Closing an energy window from both sides: 8 electrons in 8 orbitals of CrN⁻ at 1.85 Å

CrN⁻, with its nuclei 1.85 Å apart along z. We keep 8 electrons in 8 localized ROHF/def2-SVP orbitals of the triplet, and freeze the other 24. Filled in the mean field: 1 = σ(Cr–N), 2 = px(N), 3 = py(N). Half filled: 4 = dxy(Cr), 5 = dx²−y²(Cr). Empty: 6 = σ*(Cr–N), 7 = dyz(Cr), 8 = dxz(Cr).

H = Σ h_pq E_pq + ½ Σ (pq|rs)(E_pq E_rs − δ_qr E_ps), where E_pq = a_p†a_q + b_p†b_q, and a and b annihilate up and down electrons. Our bounds are for this finite model, defined by these rounded integrals, with h_pq = h_qp, (pq|rs) = (qp|rs) = (rs|pq) and all others zero. Repulsion integrals under 3 were replaced by their mean field. All energies are in millihartree.
h11 = −2913, h22 = −2933, h33 = −2933, h44 = −3274, h55 = −3274, h66 = −2972, h77 = −3186, h88 = −3186, h16 = 265, h28 = −71, h37 = −71
(11|11) = 431, (11|22) = 320, (11|33) = 320, (11|44) = 507, (11|55) = 507, (11|66) = 361, (11|77) = 501, (11|88) = 501, (22|22) = 566, (22|33) = 513, (22|44) = 295, (22|55) = 295, (22|66) = 533, (22|77) = 326, (22|88) = 337, (33|33) = 566, (33|44) = 295, (33|55) = 295, (33|66) = 533, (33|77) = 337, (33|88) = 326, (44|44) = 807, (44|55) = 772, (44|66) = 328, (44|77) = 686, (44|88) = 686, (55|55) = 807, (55|66) = 328, (55|77) = 686, (55|88) = 686, (66|66) = 621, (66|77) = 366, (66|88) = 366, (77|77) = 691, (77|88) = 640, (88|88) = 691
(12|12) = 13, (13|13) = 13, (14|14) = 17, (15|15) = 17, (16|16) = 96, (17|17) = 13, (18|18) = 13, (23|23) = 26, (26|26) = 26, (27|27) = 4, (28|28) = 54, (36|36) = 26, (37|37) = 54, (38|38) = 4, (45|45) = 17, (46|46) = 4, (47|47) = 28, (48|48) = 28, (56|56) = 4, (57|57) = 28, (58|58) = 28, (67|67) = 6, (68|68) = 6, (78|78) = 25
(11|16) = 24, (11|28) = 44, (11|37) = 44, (22|16) = −122, (22|28) = −80, (22|37) = −67, (33|16) = −122, (33|28) = −67, (33|37) = −80, (44|16) = 90, (44|28) = 100, (44|37) = 100, (55|16) = 90, (55|28) = 100, (55|37) = 100, (66|16) = −140, (66|28) = −67, (66|37) = −67, (77|15) = 8, (77|16) = 66, (77|28) = 77, (77|37) = 86, (77|56) = 4, (88|15) = −8, (88|16) = 66, (88|28) = 86, (88|37) = 77, (88|56) = −4
(12|18) = 3, (12|26) = −13, (12|47) = 3, (12|58) = 3, (12|68) = 4, (13|17) = 3, (13|36) = −13, (13|48) = 3, (13|57) = −3, (13|67) = 4, (14|46) = 7, (14|78) = −8, (15|56) = 7, (16|28) = 55, (16|37) = 55, (17|48) = 7, (17|57) = −7, (17|67) = 5, (18|47) = 7, (18|58) = 7, (18|68) = 5, (23|27) = −6, (23|38) = −6, (23|78) = 6, (24|48) = 7, (24|57) = −3, (25|47) = 3, (25|58) = 7, (26|68) = −7, (27|38) = 4, (27|78) = 5, (28|37) = 46, (34|47) = 7, (34|58) = 3, (35|48) = −3, (35|57) = 7, (36|67) = −7, (38|78) = 5, (46|78) = −4, (47|58) = 13, (47|68) = 3, (48|57) = −13, (48|67) = 3, (57|67) = −3, (58|68) = 3

We want a narrow window on the energy E of the lowest triplet. Is the lower bound or the trial state more at fault? The variational 2-RDM (two-electron reduced density matrix) lower bound, or bootstrap, is a semidefinite program. Its unknowns are the one- and two-body moments (expectation values), and it minimizes ⟨H⟩ under conditions that the true state meets. The moments that it finds, the minimizer, need not be those of any state. They can be taken real, and averaged over spin rotations and the changes of orbitals' signs that leave H unchanged. For an open shell, averaging over rotations makes the program smaller but the bound weaker. We start with the sum rules ⟨N⟩ = 8, ⟨E_pq N⟩ = 8⟨E_pq⟩ and ⟨S²⟩ = 2, and with ⟨O†O⟩ ≥ 0 for every O that removes two electrons (the P condition), adds two (Q) or moves one (G). At each step we try further conditions, going on to larger ones, up to a limit, if none gains much. We shortlist them by their results, and from that list keep the cheapest that gains at least two thirds as much as the best. We then try some larger trial states, and take the smallest that would gain more than that condition did. As if full CI were out of reach, we allow at most 1999 coefficients.

For orbital 1, say, α1 = a1†a1, β1 = b1†b1, α1′ = 1 − α1, n1 = E11, m1 = 2 − n1, q1 = n1 − 1, S1 is its spin, and z1, s1 and d1 project on zero, single and double occupation. A configuration lists the number of electrons in each orbital. The upper bound comes from a cheap configuration-interaction (CI) trial state, here CI in the configurations 22211000, 12111110, 11211101, 02211200, 21111011, 22011200 and 20211200, at −12978.297. Its main configurations, with their weights rounded down, are 22211000 91.9%, 12111110 2.8%, 11211101 2.8%, 22011200 0.94%, 20211200 0.94%, 02211200 0.25%. We start from the minimizer's likeliest configuration, and add others, now and later, in order of their gains in perturbation theory. Numbers are computed in floating point unless they are called proved. Proved bounds are rounded outwards. Unproved energies and gains can be off by 1 in their last digit, as we round them so that they add up. Working uses the printed numbers, an expectation value given without working uses the unrounded moments, and a 0 may be a small number rounded.

Step 1. P, Q and G give −13093.343, which leaves a gap of 115.046. We show a few of the moments, rounded, in units of 10⁻⁴. We mostly pick ones that differ a lot from the trial state's, or that a test below depends on.
moment | meaning | trial state | minimizer
m1 | holes in σ(Cr–N) | 619 | 3502
z3 | py(N) empty | 95 | 231
m1n6 | holes in σ(Cr–N) times electrons in σ*(Cr–N) | 670 | 4195
m3n7 | holes in py(N) times electrons in dyz(Cr) | 301 | 3107
S1·S6 | spin correlation of σ(Cr–N) and σ*(Cr–N) | −419 | −2097
E61 | an electron from σ(Cr–N) to σ*(Cr–N) | 0 | −4898
E82 | an electron from px(N) to dxz(Cr) | 0 | 3179
Against the trial state, the minimizer changes the terms of H that move no electrons by +179.78. Among the others, it saves most on moving an electron from σ(Cr–N) to σ*(Cr–N) (−114.84), then an electron from px(N) to dxz(Cr) (−56.51), then an electron from py(N) to dyz(Cr) (−56.51).

Erdahl's T1 condition is ⟨O†O + OO†⟩ ≥ 0 for any sum O of products of three annihilators. The three-body terms cancel. T2 is like T1, but for products of a creator followed by two annihilators. The negative eigenvalues of the whole T1 matrix, over spin orbitals, add up to −12783 in those units, with most weight on products of the orbitals 146 (6%), 156 (5%), 248 (3%) and 347 (3%). Those of T2 add up to −58927, led by 1†16 (1%), 4†28 (1%), 4†37 (1%) and 5†28 (1%).

To find the numbered tests, we scan thousands of simple inequalities at the minimizer, and pick a few that it breaks, favouring short ones with a large estimated gain.

(1) X = n7 − m3, the electrons in py(N) and dyz(Cr) less 2, takes integer values, so X² ≥ X.
⟨X⟩ = ⟨n7 − m3⟩ = 2797 − 2535 = 262
⟨X²⟩ = ⟨m3 + n7 + 2 z3 + 2 d7 − 2 m3n7⟩ = 2535 + 2797 + 2(231) + 2(220) − 2(3107) = 20
⟨½X(X − 1)⟩ = ½(20) − ½(262) = −121, which is impossible. The trial state gives 285.

(2) An odd number of electrons in σ(Cr–N), σ*(Cr–N), dyz(Cr) and dxz(Cr) leaves a net spin. With Y = m1 − n6 + n7 + n8 − 1 and T = S1 + S6 + S7 + S8, Y + 2Tz is odd, so its square is at least 1, and averaging over rotations gives 3Y² + 4T² ≥ 3.
⟨Y²⟩ = ⟨1 − m1 + 3 n6 − n7 − n8 + 2 z1 + 2 d6 + 2 d7 + 2 d8 − 2 m1n6 + 2 m1n7 + 2 m1n8 − 2 n6n7 − 2 n6n8 + 2 n7n8⟩ = 10000 − 3502 + 3(3931) − 2797 − 2797 + 2(259) + 2(331) + 2(220) + 2(220) − 2(4195) + 2(1528) + 2(1528) − 2(2095) − 2(2095) + 2(698) = 5495
⟨T²⟩ = ⟨¾ s1 + ¾ s6 + ¾ s7 + ¾ s8 + 2 S1·S6 + 2 S1·S7 + 2 S1·S8 + 2 S6·S7 + 2 S6·S8 + 2 S7·S8⟩ = ¾(2985) + ¾(3268) + ¾(2357) + ¾(2357) + 2(−2097) + 2(181) + 2(181) + 2(−501) + 2(−501) + 2(−17) ≈ 2717
⟨3Y² + 4T² − 3⟩ = 3(5495) + 4(2717) − 30000 = −2647, which is impossible. The trial state gives 4657. Mixing in 2647/7304 ≈ 36% of the trial state would repair it, so alone it can close at most that much of the gap.

T2′ extends T2 by letting each of its two squares add its own single annihilators, on any of the same orbitals, to O. Three sets in braces give the orbitals for each of O's three factors. We can ask that a few orbitals have a positive reduced density matrix, with only the electron numbers and spins that the other orbitals can complete. Its higher moments are new unknowns, shared with any other condition on those orbitals.
A condition's cost is its number of Lagrange multipliers: one for an equation or inequality, and r(r + 1)/2 for each spin block with r rows, which makes 6304 for P, Q and G. Its least eigenvalue is that of its matrix at the current minimizer, in the moments' units, with a row for each distinct product of operators. Its gain is the rise in the bound when we add it and solve again. A density matrix has a row for each allowed state. Higher moments are chosen to make the least eigenvalue as large as possible, even where kept conditions share them.
To search for good orbitals for a type of condition, we estimate the gains of many choices, solve with up to three of the most promising, and list the best. Other candidates may just take the orbitals of a numbered test. In all we solve with 10 conditions, and list 7.
condition | cost | least eigenvalue | gain
(2) alone | 1 | – | 0.111
density matrix of {3,7} | 15 | −17 | 0.223
(1) for every choice of orbitals | 28 | – | 0.422
T1 on {1,6}{2,8}{4,5} | 172 | −299 | 2.348
density matrices of {1,4,6}, {1,5,6} and {2,5,8} | 315 | −30 | 3.432
T2 on {2,3,7,8}†{1,6}{4,5} | 664 | −318 | 2.314
T2′ on {1,5,6}†{1,6}{2,8} | 673 | −291 | 1.379
We keep T1 on {1,6}{2,8}{4,5}, and the gap falls to 112.698.

We can also lower the upper bound. The trial state has 31 coefficients, one for each spin-adapted configuration, and we try some with more.
trial state | coefficients | fall in energy
the same CI with 22111010 and 21211001 added | 37 | 22.458
the same CI with 22111010, 21211001, 12211100 and 22200011 added | 41 | 56.475
CISD (up to two electrons moved from 22211000) | 352 | 63.465
multireference CISD (up to two electrons moved from 22211000, 12111110 or 11211101) | 1583 | 78.440
We move to the same CI with 22111010 and 21211001 added, at −13000.755, and the gap falls to 90.240.

Step 2.
moment | meaning | trial state | minimizer
m1 | holes in σ(Cr–N) | 1202 | 3502
n6 | electrons in σ*(Cr–N) | 1449 | 4074
m3n7 | holes in py(N) times electrons in dyz(Cr) | 1115 | 3121
q4q5 | excess electrons in dxy(Cr) times excess electrons in dx²−y²(Cr) | 0 | −302
E61 | an electron from σ(Cr–N) to σ*(Cr–N) | −1375 | −4894

The negative eigenvalues of T1 add up to −11153, led by 347 (5%), 357 (5%), 378 (3%) and 278 (3%). Those of T2 add up to −53952, led by 4†37 (2%), 1†16 (2%), 5†37 (2%) and 7†37 (1%).

(3) This tests the amplitude for moving two electrons from dxy(Cr) and dx²−y²(Cr) to dyz(Cr) and dxz(Cr) with the T2 operators u = a5†a3a7, v = b5†a3b7 and w = a8†a3a4, writing (u,v) for ⟨u†v + vu†⟩.
(u,u) = ⟨α3α5′α7 + α3′α5α7′⟩ = ⟨¼ m3 + ¼ n7 + ¼ m3q5 − ¼ m3n7 − ¼ q5n7 − ⅓ S3·S5 + ⅓ S3·S7 − ⅓ S5·S7⟩ = 132
(v,v) = ⟨α3β5′β7 + α3′β5β7′⟩ = ⟨¼ m3 + ¼ n7 + ¼ m3q5 − ¼ m3n7 − ¼ q5n7 + ⅓ S3·S5 − ⅓ S3·S7 − ⅓ S5·S7⟩ = 711
(w,w) = ⟨α3α4α8′ + α3′α4′α8⟩ = ⟨½ − ¼ m3 + ½ q4 − ¼ n8 − ¼ m3q4 + ¼ m3n8 − ¼ q4n8 + ⅓ S3·S4 − ⅓ S3·S8 − ⅓ S4·S8⟩ = 3336
(u,v) = ⟨a5†b7†b5a7⟩ = ⟨−⅔ S5·S7⟩ = −354
(u,w) = ⟨−a7†a8†a5a4⟩ = ⟨−⅙ E74E85 + ⅙ E84E75⟩ = 607
(v,w) = ⟨a8†b7†b5a4⟩ = ⟨⅙ E74E85 + ⅓ E84E75⟩ = 303
For O = 4u + 2v − w, (O,O) = 16(132) + 4(711) + 3336 + 16(−354) − 8(607) − 4(303) = −3440, which is impossible. The trial state gives 5826. So alone it can close at most 3440/9266 ≈ 37% of the gap.

(4) X = −q4 − q5, or 2 less the electrons in dxy(Cr) and dx²−y²(Cr), takes integer values, so X² ≥ X.
⟨X⟩ = ⟨−q4 − q5⟩ = −(−534) − (−547) = 1081
⟨X²⟩ = ⟨2 − s4 − s5 + 2 q4q5⟩ = 20000 − 9455 − 9440 + 2(−302) = 501
⟨½X(X − 1)⟩ = ½(501) − ½(1081) = −290, which is impossible. The trial state gives 0.

Braces limit O to some orbitals.
We solve with 12 conditions, and list 8.
condition | cost | least eigenvalue | gain
(4) alone | 1 | – | 0.427
(3) alone | 1 | – | 0.244
density matrix of {4,5} | 15 | −36 | 0.427
T2 on {4,5}†{3,7}{2,3,7} | 157 | −224 | 0.574
T2′ on {4,5}†{7}{2,3,7} | 220 | −168 | 0.369
T1 on {1,3,6,7} | 220 | −178 | 0.984
density matrices of {1,4,6}, {1,5,6} and {2,5,8} | 315 | −11 | 1.534
T1 on {1,6}{1,3,4,5}{1,3,6,7} | 885 | −218 | 1.982
We keep the density matrices of {1,4,6}, {1,5,6} and {2,5,8}, and the gap falls to 88.706.

trial state | coefficients | fall in energy
CISD (up to two electrons moved from 22211000) | 352 | 41.007
multireference CISD (up to two electrons moved from 22211000 or 12111110) | 1244 | 53.699
multireference CISD (up to two electrons moved from 22211000, 12111110 or 11211101) | 1583 | 55.982
CI with at most four singly occupied orbitals | 1820 | −40.850
We move to CISD (up to two electrons moved from 22211000), at −13041.762, and the gap falls to 47.699.

Step 3.
moment | meaning | trial state | minimizer
n6 | electrons in σ*(Cr–N) | 2733 | 3958
n7 | electrons in dyz(Cr) | 1817 | 2774
m3n7 | holes in py(N) times electrons in dyz(Cr) | 1834 | 3052
q5n7 | excess electrons in dx²−y²(Cr) times electrons in dyz(Cr) | −29 | −464
E61 | an electron from σ(Cr–N) to σ*(Cr–N) | −4826 | −4884
Against the trial state, the minimizer changes the terms of H that move no electrons by +45.79. Among the others, it saves most on moving an electron from σ(Cr–N) to σ*(Cr–N) (−17.13), then an electron from py(N) to dyz(Cr) (−14.18), then two electrons from σ(Cr–N) and py(N) to σ*(Cr–N) and dyz(Cr) (−13.81).

The negative eigenvalues of T1 add up to −10352, led by 347 (6%), 357 (4%), 257 (3%) and 348 (3%). Those of T2 add up to −52709, led by 4†37 (2%), 5†37 (2%), 4†28 (1%) and 7†37 (1%).

(5) This tests the amplitude for moving two electrons from dxy(Cr) and dx²−y²(Cr) to dyz(Cr) and dxz(Cr) with the T2 operators u = a4†a3a7, v = b4†a3b7 and w = a8†a3a5.
(u,u) = ⟨α3α4′α7 + α3′α4α7′⟩ = ⟨¼ m3 + ¼ n7 + ¼ m3q4 − ¼ m3n7 − ¼ q4n7 − ⅓ S3·S4 + ⅓ S3·S7 − ⅓ S4·S7⟩ = 142
(v,v) = ⟨α3β4′β7 + α3′β4β7′⟩ = ⟨¼ m3 + ¼ n7 + ¼ m3q4 − ¼ m3n7 − ¼ q4n7 + ⅓ S3·S4 − ⅓ S3·S7 − ⅓ S4·S7⟩ = 722
(w,w) = ⟨α3α5α8′ + α3′α5′α8⟩ = ⟨½ − ¼ m3 + ½ q5 − ¼ n8 − ¼ m3q5 + ¼ m3n8 − ¼ q5n8 + ⅓ S3·S5 − ⅓ S3·S8 − ⅓ S5·S8⟩ = 3450
(u,v) = ⟨a4†b7†b4a7⟩ = ⟨−⅔ S4·S7⟩ = −349
(u,w) = ⟨a7†a8†a5a4⟩ = ⟨⅙ E74E85 − ⅙ E84E75⟩ = −595
(v,w) = ⟨a8†b7†b4a5⟩ = ⟨⅓ E74E85 + ⅙ E84E75⟩ = −299
For O = 4u + 2v + w, (O,O) = 16(142) + 4(722) + 3450 + 16(−349) + 8(−595) + 4(−299) = −2930, which is impossible. The trial state gives 3406.

(6) X = m2 + q4 + 2 q5 + n7 takes integer values, so X² ≥ X.
⟨X⟩ = ⟨m2 + q4 + 2 q5 + n7⟩ = 2582 + (−435) + 2(−399) + 2774 = 4123
⟨X²⟩ = ⟨5 + m2 + n7 + 2 z2 − s4 − 4 s5 + 2 d7 + 2 m2q4 + 4 m2q5 + 2 m2n7 + 4 q4q5 + 2 q4n7 + 4 q5n7⟩ = 50000 + 2582 + 2774 + 2(210) − 9560 − 4(9596) + 2(222) + 2(−395) + 4(−358) + 2(501) + 4(−171) + 2(−449) + 4(−464) = 3618
⟨½X(X − 1)⟩ = ½(3618) − ½(4123) = −252.5, which is impossible. The trial state gives 217. So alone it can close at most 252.5/469.5 ≈ 54% of the gap.

Doublet or quartet limits O to that spin.
We solve with 12 conditions, and list 9.
condition | cost | least eigenvalue | gain
(6) alone | 1 | – | 0.053
(5) with any coefficients | 6 | −145 | 0.192
T2 on {4,8}†{3}{5,7} | 46 | −260 | 0.483
density matrices of {3,4,7}, {3,5,7} and {3,6,7} | 315 | −20 | 0.738
doublet T1 on {4,5}{3,4,7}{2,3,5,7,8} | 820 | −296 | 1.475
T1 on {1,6}{1,3,4,5}{1,3,6,7} | 885 | −198 | 1.311
density matrix of {2,4,5,7} | 943 | −2.5 | 1.423
T2 on {1,2,5,6,8}†{3,4,7}{3,4,7} | 1155 | −349 | 1.507
T2′ on {4,5,8}†{3,7}{3,4,5,7} | 1201 | −323 | 1.510
We keep doublet T1 on {4,5}{3,4,7}{2,3,5,7,8}, and the gap falls to 46.224.

trial state | coefficients | fall in energy
the same CI with 01111211, 11111111, 02011220, 00211202, 12011120, 10211102, 11011121 and 10111112 added | 415 | 14.292
CISDT (up to three electrons moved from 22211000) | 1172 | 7.522
multireference CISD (up to two electrons moved from 22211000 or 12111110) | 1244 | 12.692
multireference CISD (up to two electrons moved from 22211000, 12111110 or 11211101) | 1583 | 14.975
We move to the same CI with 01111211, 11111111, 02011220, 00211202, 12011120, 10211102, 11011121 and 10111112 added, at −13056.054, and the gap falls to 31.932.

Step 4.
moment | meaning | trial state | minimizer
q4 | excess electrons in dxy(Cr) | −26 | −549
s4 | dxy(Cr) singly occupied | 9972 | 9445
m2n6 | holes in px(N) times electrons in σ*(Cr–N) | 1295 | 2121
m3n6 | holes in py(N) times electrons in σ*(Cr–N) | 1295 | 2232
E82E73 | electrons from px(N) to dxz(Cr) and from py(N) to dyz(Cr) | −1365 | −2275

The negative eigenvalues of T1 add up to −9064, led by 157 (3%), 346 (3%), 147 (3%) and 356 (3%). Those of T2 add up to −46450, led by 6†17 (1%), 7†37 (1%), 3†37 (1%) and 4†28 (1%).

(7) An odd number of electrons in σ(Cr–N), px(N), py(N) and σ*(Cr–N) leaves a net spin. With Y = m1 + m2 + m3 − n6 − 1 and T = S1 − S2 − S3 + S6, Y + 2Tz is odd, so 3Y² + 4T² ≥ 3.
⟨Y²⟩ = ⟨1 − m1 − m2 − m3 + 3 n6 + 2 z1 + 2 z2 + 2 z3 + 2 d6 + 2 m1m2 + 2 m1m3 − 2 m1n6 + 2 m2m3 − 2 m2n6 − 2 m3n6⟩ = 5247
⟨T²⟩ = ⟨¾ s1 + ¾ s2 + ¾ s3 + ¾ s6 − 2 S1·S2 − 2 S1·S3 + 2 S1·S6 + 2 S2·S3 − 2 S2·S6 − 2 S3·S6⟩ = 3250
⟨3Y² + 4T² − 3⟩ = 3(5247) + 4(3250) − 30000 = −1259, which is impossible. The trial state gives 4021.

We solve with 9 conditions, and list 6.
condition | cost | least eigenvalue | gain
T1 on {1,3,6,7} | 220 | −142 | 0.579
density matrices of {1,2,3}, {1,6,7}, {2,6,8} and {3,6,7} | 420 | −7.7 | 0.353
T2′ on {3,7}†{1,5,6}{1,5,6} | 427 | −245 | 0.221
density matrix of {1,2,3,6} | 943 | −3.9 | 1.527
T2′ on {4,5,8}†{3,7}{3,4,5,7} | 1201 | −102 | 0.234
T2 on {1,4,5,6}†{2,8}{2,3,7,8} | 1386 | −168 | 0.380
We keep the density matrix of {1,2,3,6}, and the gap falls to 30.405.

trial state | coefficients | fall in energy
the same CI with 01011221, 00111212 and 10011122 added | 424 | 1.054
the same CI with 01011221, 00111212, 10011122, 02111210, 01211201, 00011222, 21011021 and 20111012 added | 437 | 1.408
CI with at most two singly occupied orbitals | 560 | −106.227
multireference CISD (up to two electrons moved from 22211000, 12111110 or 11211101) | 1583 | 0.683
The condition gained more, so the trial state stays.

Step 5.
moment | meaning | trial state | minimizer
q4 | excess electrons in dxy(Cr) | −26 | −607
s4 | dxy(Cr) singly occupied | 9972 | 9384
m3n6 | holes in py(N) times electrons in σ*(Cr–N) | 1295 | 2052
m3n7 | holes in py(N) times electrons in dyz(Cr) | 2284 | 2984
E82 | an electron from px(N) to dxz(Cr) | 3099 | 3184
Against the trial state, the minimizer changes the terms of H that move no electrons by +17.60. Among the others, it saves most on moving an electron from px(N) to dxz(Cr) (−7.55), then two electrons from px(N) and py(N) to dyz(Cr) and dxz(Cr) (−7.43), then an electron from py(N) to dyz(Cr) (−6.65).

The negative eigenvalues of T1 add up to −6373, led by 268 (4%), 248 (3%), 358 (3%) and 157 (3%). Those of T2 add up to −31497, led by 4†28 (2%), 2†28 (1%), 1†16 (1%) and 7†58 (1%).

(8) X = n6 + n7 − m1 − m3, the electrons in σ(Cr–N), py(N), σ*(Cr–N) and dyz(Cr) less 4, takes integer values, so X² ≥ X.
⟨X⟩ = ⟨n6 + n7 − m1 − m3⟩ = 962
⟨X²⟩ = ⟨m1 + m3 + n6 + n7 + 2 z1 + 2 z3 + 2 d6 + 2 d7 + 2 m1m3 − 2 m1n6 − 2 m1n7 − 2 m3n6 − 2 m3n7 + 2 n6n7⟩ = 443
⟨½X(X − 1)⟩ = ½(443) − ½(962) = −259.5, which is impossible. The trial state gives 18.7.

We solve with 10 conditions, and list 7.
condition | cost | least eigenvalue | gain
(8) alone | 1 | – | 0.313
T1 on {1,3,6,7} | 220 | −100 | 0.380
T1 on {1,3,5,6,7} | 875 | −166 | 0.889
density matrix of {1,3,6,7} | 943 | −2.9 | 2.653
T2 on {2,4,8}†{1,5,6}{3,5,7} | 1626 | −160 | 0.671
density matrices of {3,4,5,7} and {4,5,7,8} | 1886 | −4.5 | 3.447
T1 on {2,3,7}{2,7,8}{1,4,5,6} | 1896 | −186 | 1.434
We keep the density matrix of {1,3,6,7}, and the gap falls to 27.752.

trial state | coefficients | fall in energy
the same CI with 01011221, 00111212 and 10011122 added | 424 | 1.054
the same CI with 01011221, 00111212, 10011122, 02111210, 01211201, 00011222, 21011021 and 20111012 added | 437 | 1.408
multireference CISD (up to two electrons moved from 22211000, 12111110 or 11211101) | 1583 | 0.683
The condition gained more, so the trial state stays.

We stop here, at our limit of five steps.

These five additions cost 3193. Leaving out each addition in turn would lose 0.336, 0.796, 2.184, 2.078 and 2.653. For comparison, with the last trial state, P, Q and G would leave 27.872 with all of T1 at a cost of 15792, or 11.156 with all of T2′ at a cost of 164856.

For the member of the multiplet with Sz = S, which S₊ annihilates, instead of the average over rotations, P, Q and G alone would cost 18200 and leave an energy gap of 23.338.

For the conditions that we kept, the Lagrange multipliers write H as a constant plus terms with nonnegative expectation values (a sum-of-squares certificate, too long to print). Rounding them and the trial state, checking in exact arithmetic and rounding the result outwards proves −13083.807 ≤ E ≤ −13056.053.
Evaluating the certificate in the trial state shows where the remaining gap is, rounded so as to add up: 1.174 in P, 2.780 in Q, 18.769 in G, 0.534 in T1 on {1,6}{2,8}{4,5}, 0.534 in the density matrices of {1,4,6}, {1,5,6} and {2,5,8}, 1.260 in doublet T1 on {4,5}{3,4,7}{2,3,5,7,8}, 1.633 in the density matrix of {1,2,3,6} and 1.068 in the density matrix of {1,3,6,7}. Full CI, which is affordable here, gives −13058.097, so 2.043 of the gap is the trial state's own error.